Ground-state bootstrap of a triangle of double wells with a tail

On the whole of ℝ⁴, with ħ = 1, H = ½(p_x² + p_y² + p_z² + p_w²) + V and
  V = −(x² + y² + z² + w²) + 0.5(x⁴ + y⁴ + z⁴ + w⁴) + (xy + xz + yz) + 0.5(z − w)².
Bound the ground energy E₀ on both sides.

Bounds, including derived ones, are rounded outwards (lower ones down, upper ones up). Widths and growth factors come from the printed numbers.

Expanded, V = 0.5x⁴ + 0.5y⁴ + 0.5z⁴ + 0.5w⁴ − x² + xy + xz − y² + yz − 0.5z² − zw − 0.5w². The ground state is invariant under (x, y, z, w) → (−x, −y, −z, −w) and (x, y) → (y, x). The partial derivatives of V are
  V_x = 2x³ − 2x + y + z
  V_y = 2y³ + x − 2y + z
  V_z = 2z³ + x + y − z − w
  V_w = 2w³ − z − w
Stationarity, ⟨[H, O]⟩ = 0, gives
  O = xp_x: ⟨p_x²⟩ = 2⟨x⁴⟩ − 2⟨x²⟩ + ⟨xy⟩ + ⟨xz⟩
  O = zp_z: ⟨p_z²⟩ = 2⟨z⁴⟩ + ⟨xz⟩ + ⟨yz⟩ − ⟨z²⟩ − ⟨zw⟩
  O = wp_w: ⟨p_w²⟩ = 2⟨w⁴⟩ − ⟨zw⟩ − ⟨w²⟩
  O = xp_z − zp_x: −2⟨x³z⟩ + 2⟨xz³⟩ + ⟨x²⟩ + ⟨xy⟩ + ⟨xz⟩ − ⟨xw⟩ − ⟨yz⟩ − ⟨z²⟩ = 0
  O = xp_w − wp_x: −2⟨x³w⟩ + 2⟨xw³⟩ − ⟨xz⟩ + ⟨xw⟩ − ⟨yw⟩ − ⟨zw⟩ = 0
  O = yp_z − zp_y: −2⟨y³z⟩ + 2⟨yz³⟩ + ⟨xy⟩ − ⟨xz⟩ + ⟨y²⟩ + ⟨yz⟩ − ⟨yw⟩ − ⟨z²⟩ = 0
So E₀ = ⟨ε⟩, with ε = 1.5x⁴ + 1.5y⁴ + 1.5z⁴ + 1.5w⁴ − 2x² + 2xy + 2xz − 2y² + 2yz − z² − 2zw − w².

Every state has ⟨O†O⟩ ≥ 0, and the ground state also has ⟨O†[H, O]⟩ ≥ 0, as O cannot lower its energy. For O = ∂_x + W, with a polynomial W, these are ⟨P⟩ ≥ 0 and ⟨N⟩ ≥ 0, where
  P = xV_x + W² − W_x, N = ½V_xx − 2WV_x + 0.5|∇W|², and likewise in the other variables.

From below:
  O = ∂_x + 0.6x + 0.4y + 0.3z + 0.1w: P₁ = 2x⁴ − 1.64x² + 1.48xy + 1.36xz + 0.12xw + 0.16y² + 0.24yz + 0.08yw + 0.09z² + 0.06zw + 0.01w² − 0.6
  O = ∂_y + 0.4x + 0.6y + 0.3z + 0.1w: P₂ = 2y⁴ + 0.16x² + 1.48xy + 0.24xz + 0.08xw − 1.64y² + 1.36yz + 0.12yw + 0.09z² + 0.06zw + 0.01w² − 0.6
  O = ∂_z + 0.3x + 0.3y + z − 0.5w: P₃ = 2z⁴ + 0.09x² + 0.18xy + 1.6xz − 0.3xw + 0.09y² + 1.6yz − 0.3yw − 2zw + 0.25w² − 1
  O = ∂_w + 0.1x + 0.1y − 0.5z + 0.9w: P₄ = 2w⁴ + 0.01x² + 0.02xy − 0.1xz + 0.18xw + 0.01y² − 0.1yz + 0.18yw + 0.25z² − 1.9zw − 0.19w² − 0.9
  ε − 0.5P₁ − 0.5P₂ − 0.5P₃ − 0.5P₄ = 0.5x⁴ + 0.5y⁴ + 0.5z⁴ + 0.5w⁴ − 1.31x² + 0.42xy + 0.45xz − 0.04xw − 1.31y² + 0.45yz − 0.04yw − 1.215z² − 0.11zw − 1.04w² + 1.55
This is −2.3 plus a sum of squares, whose exact Gram matrix has size 11.
Hence E₀ ≥ −2.3.

From above:
  O = ∂_x + 1.6x + 0.2y + 0.2z + 0.1w: N₅ = −6.4x⁴ − 0.8x³y − 0.8x³z − 0.4x³w + 9.4x² − 2.4xy − 2.4xz + 0.4xw − 0.4y² − 0.8yz − 0.2yw − 0.4z² − 0.2zw + 0.325
  O = ∂_y + 0.2x + 1.6y + 0.2z + 0.1w: N₆ = −0.8xy³ − 6.4y⁴ − 0.8y³z − 0.4y³w − 0.4x² − 2.4xy − 0.8xz − 0.2xw + 9.4y² − 2.4yz + 0.4yw − 0.4z² − 0.2zw + 0.325
  O = ∂_z + 0.2x + 0.2y + 1.8z − 0.1w: N₇ = −0.8xz³ − 0.8yz³ − 7.2z⁴ + 0.4z³w − 0.4x² − 0.8xy − 3.2xz + 0.6xw − 0.4y² − 3.2yz + 0.6yw + 6.6z² + 3.4zw − 0.2w² + 1.165
  O = ∂_w + 0.1x + 0.1y − 0.1z + 2.1w: N₈ = −0.4xw³ − 0.4yw³ + 0.4zw³ − 8.4w⁴ + 0.2xz + 0.2xw + 0.2yz + 0.2yw − 0.2z² + 4zw + 7.2w² + 1.72
  −ε − 0.29N₅ − 0.29N₆ − 0.26N₇ − 0.24N₈ = 0.356x⁴ + 0.232x³y + 0.232x³z + 0.116x³w + 0.232xy³ + 0.208xz³ + 0.096xw³ + 0.356y⁴ + 0.232y³z + 0.116y³w + 0.208yz³ + 0.096yw³ + 0.372z⁴ − 0.104z³w − 0.096zw³ + 0.516w⁴ − 0.506x² − 0.4xy − 0.288xz − 0.262xw − 0.506y² − 0.288yz − 0.262yw − 0.436z² + 0.272zw − 0.676w² − 0.9042
This is −2.06 plus a sum of squares, whose exact Gram matrix has size 11.
Hence E₀ ≤ 2.06.

Give weight 1 to x, y, z and w and weight 2 to each momentum. Both conditions, for all O up to a total weight, and stationarity, for products of two such O, form a semidefinite program in the moments. Its least and greatest ⟨H⟩ bound E₀, and its duals are checked exactly. The width between the bounds is relative to the zero-point energy, E₀ − min V ≈ 3.65.

constraints | free moments | lower | upper | width | seconds
⟨V⟩ with position moments only | 29 | −3.3842 | none | — | 0.05
weight 2, without ⟨O†[H, O]⟩ ≥ 0 | 26 | −2.15 | none | — | 0.07
weight 2 (19 operators) | 26 | −2.15 | 1.73 | 1.1 | 0.1
weight 3 (55 operators) | 88 | 0.13 | 0.85 | 0.20 | 1
weight 4 (140 operators) | 228 | 0.2577 | 0.47 | 0.058 | 30

Trial states give E₀ ≤ 0.65 (Hartree product) and E₀ ≤ 0.2620 (26 oscillator states a variable). The bootstrap's upper bound passes the first at weight 4.

With constraints left out at weight 3, each bound's distance from the opposite end of the best interval, [0.2577, 0.2620], grows by the factor in brackets:

restriction | lower | upper
momenta appear in no product | 0.05 (×1.6) | 1.39 (×1.9)
no O above weight 2 mixes three variables | 0.13 (×1.0) | 0.85 (×1.0)
⟨O†O⟩ only without momenta | −3.16 (×26) | 1.43 (×2.0)
no O of weight 3 acts on x or y | −1.19 (×11) | 1.02 (×1.3)
no O of weight 3 acts on w | −0.28 (×4.1) | 1.09 (×1.4)

The same constraints bound other means. The further columns are uncertified.

mean of | certified at weight 3 | a loose optimum at weight 2, without ⟨O†[H, O]⟩ ≥ 0 | Hartree product state
x² | [0.57, 1.17] | 1.473 | 0.63
z² | [0.47, 1.19] | 1.37 | 0.80
w² | [0.45, 0.80] | 1.11 | 0.62
xy | [−0.9, 0.4] | −0.60 | −0.18
zw | [0.13, 0.71] | 0.89 | 0.36
yw | [−0.45, 0.04] | −0.38 | −0.43
x⁴ | [0.9, 2.2] | 2.191 | 0.90
p_x² | [0.51, 1.08] | 0.32 | 0.52

The loose optimum has ⟨x⁴⟩/⟨x²⟩² = 1.01, while the true ratio is in [0.6, 6.8]. The covariance of x and y is in [−0.9, 0.4], which leaves its sign open. The harmonic approximation min V + ½Σω, with min V ≈ −3.384 and ω ≈ 1.96, 2.19, 2.51, 3.07, gives 1.481, which is provably too high.